Bounds on BeLiH⁶⁺ (line, R = 1.5 bohr) carried over from other molecules

Two electrons move in the continuum around fixed nuclei: Li, Be and H lie on a line in that order, with spacing R, where R = 1.5. In atomic units Ĥ = h₁ + h₂ + 1/r₁₂, with h = −∇²/2 − 3/r_Li − 4/r_Be − 1/r_H. Energies omit the nuclear repulsion, 4/1.5 + 12/1.5 + 3/3 ≈ 11.667. The point group is C∞v, of whose rotations about the z axis only multiples of 45° are used to sort the states. How well do certified results for other charges and sizes bound the energy E of its lowest singlet and triplet, with no new integral?

Bounds are rounded outwards (lower ones down, upper ones up), with L/κ and its weighted sum rounded down. Percentages come from the printed numbers.

Let another molecule have the certified lower bound L, and fit on some of these centres when enlarged κ times. Scaling gives κT − ΣZ/r + 1/r₁₂ ≥ L/κ with its charges Z, where T is the kinetic energy. From a library of solved molecules of comparable charge and size, a linear program picks some, with weights w that use no more repulsion than Ĥ has (Σw ≤ 1), and leave a share t = 1 − Σwκ ≥ 0 of T. If charges totalling z are still missing, they and tT are bounded like a hydrogenic atom, which costs z²/t for singlets and 5z²/(8t) for triplets. Then E is at least Σ wL/κ less that cost. Each row names a molecule, its charges and the centres that it is put on, and κ is the first two centres' distance here over that in the molecule (rounded up if irrational).

singlets of diatomics | L | κ | Z at Li | Z at Be | Z at H | L/κ | w
Be₂⁶⁺ (4, 4) on Li, Be | −20.757 | 1.5/1.5 = 1 | 4 | 4 | 0 | −20.757 | 0.75
Be₂⁶⁺ (4, 4) on Be, H | −20.757 | 1.5/1.5 = 1 | 0 | 4 | 4 | −20.757 | 0.25
weighted sum |  | 1 | 3 | 4 | 1 | −20.7570 | 1

No charge is missing, so E ≥ −20.7570.

singlets of up to three centres | L | κ | Z at Li | Z at Be | Z at H | L/κ | w
LiHeH⁴⁺ (2, 3, 1) on Li, Be, H | −10.305 | 1.5/2 = 0.75 | 2 | 3 | 1 | −13.740 | 0.4
BeLiHe⁷⁺ (3, 4, 2) on Li, Be, H | −20.364 | 1.5/1.5 = 1 | 3 | 4 | 2 | −20.364 | 0.3
BeLi⁵⁺ (4, 3) on Be, Li | −18.705 | 1.5/1.25 = 1.2 | 3 | 4 | 0 | −15.588 | 1/6
NC¹¹⁺ (7, 6) on Be, Li | −56.939 | 1.5/1 = 1.5 | 6 | 7 | 0 | −37.960 | 2/15
weighted sum |  | 1 | 3 | 4 | 1 | −19.2646 | 1

No charge is missing, so E ≥ −19.2646. From above, the library's best singlet trial function for this shape, that of BeLiHe⁷⁺ (3, 4, 2) on Li, Be, H, with κ = 1, has T ≤ 13.461, 1/r₁₂ ≤ 2.146 and Σ1/r ≥ 1.398 at Li, 7.282 at Be and 1.322 at H, so E ≤ 13.461 + (2.146 − 3·1.398 − 4·7.282 − 1.322) ≤ −19.037.

triplets of diatomics | L | κ | Z at Li | Z at Be | Z at H | L/κ | w
Be₂⁶⁺ (4, 4) on Li, Be | −20.686 | 1.5/1.5 = 1 | 4 | 4 | 0 | −20.686 | 0.75
Be₂⁶⁺ (4, 4) on Be, H | −20.686 | 1.5/1.5 = 1 | 0 | 4 | 4 | −20.686 | 0.25
weighted sum |  | 1 | 3 | 4 | 1 | −20.6860 | 1

No charge is missing, so E ≥ −20.6860.

triplets of up to three centres | L | κ | Z at Li | Z at Be | Z at H | L/κ | w
LiHeH⁴⁺ (2, 3, 1) on Li, Be, H | −9.257 | 1.5/2 = 0.75 | 2 | 3 | 1 | −12.343 | 1/3
BeLiHe⁷⁺ (3, 4, 2) on Li, Be, H | −18.528 | 1.5/1.5 = 1 | 3 | 4 | 2 | −18.528 | 1/3
BLi⁶⁺ (5, 3) on Be, Li | −21.731 | 1.5/1.5 = 1 | 3 | 5 | 0 | −21.731 | 1/6
B₂⁸⁺ (5, 5) on Li, Be | −34.001 | 1.5/1 = 1.5 | 5 | 5 | 0 | −22.668 | 1/6
weighted sum |  | 1 | 3 | 4 | 1 | −17.6902 | 1

No charge is missing, so E ≥ −17.6902. From above, the library's best triplet trial function for this shape, that of BeLiHe⁷⁺ (3, 4, 2) on Li, Be, H, with κ = 1, has T ≤ 12.620, 1/r₁₂ ≤ 0.696 and Σ1/r ≥ 3.645 at Li, 4.719 at Be and 1.014 at H, so E ≤ 12.620 + (0.696 − 3·3.645 − 4·4.719 − 1.014) ≤ −17.509.

Solving this system directly shows the losses. In brackets is each bound's distance from the direct upper bound, relative to the ionization energy (the ion's ground energy, from a separate trial function, less this level's upper bound: −10.680 + 19.051 = 8.371 for ¹Σ⁺, −10.680 + 17.516 = 6.836 for ³Σ⁺):

spin | direct enclosure | direct, without electron repulsion | carried lower bounds | carried upper bound
singlet | [−19.0514434, −19.0514058] | −21.382 (28%) | −20.7570 (20%), −19.2646 (2.5%) | −19.037 (0.17%)
triplet | [−17.5163192, −17.5162910] | −18.236 (11%) | −20.6860 (46%), −17.6902 (2.5%) | −17.509 (0.11%)

The carried bounds alone put the triplet at least 1.3468 above the singlet.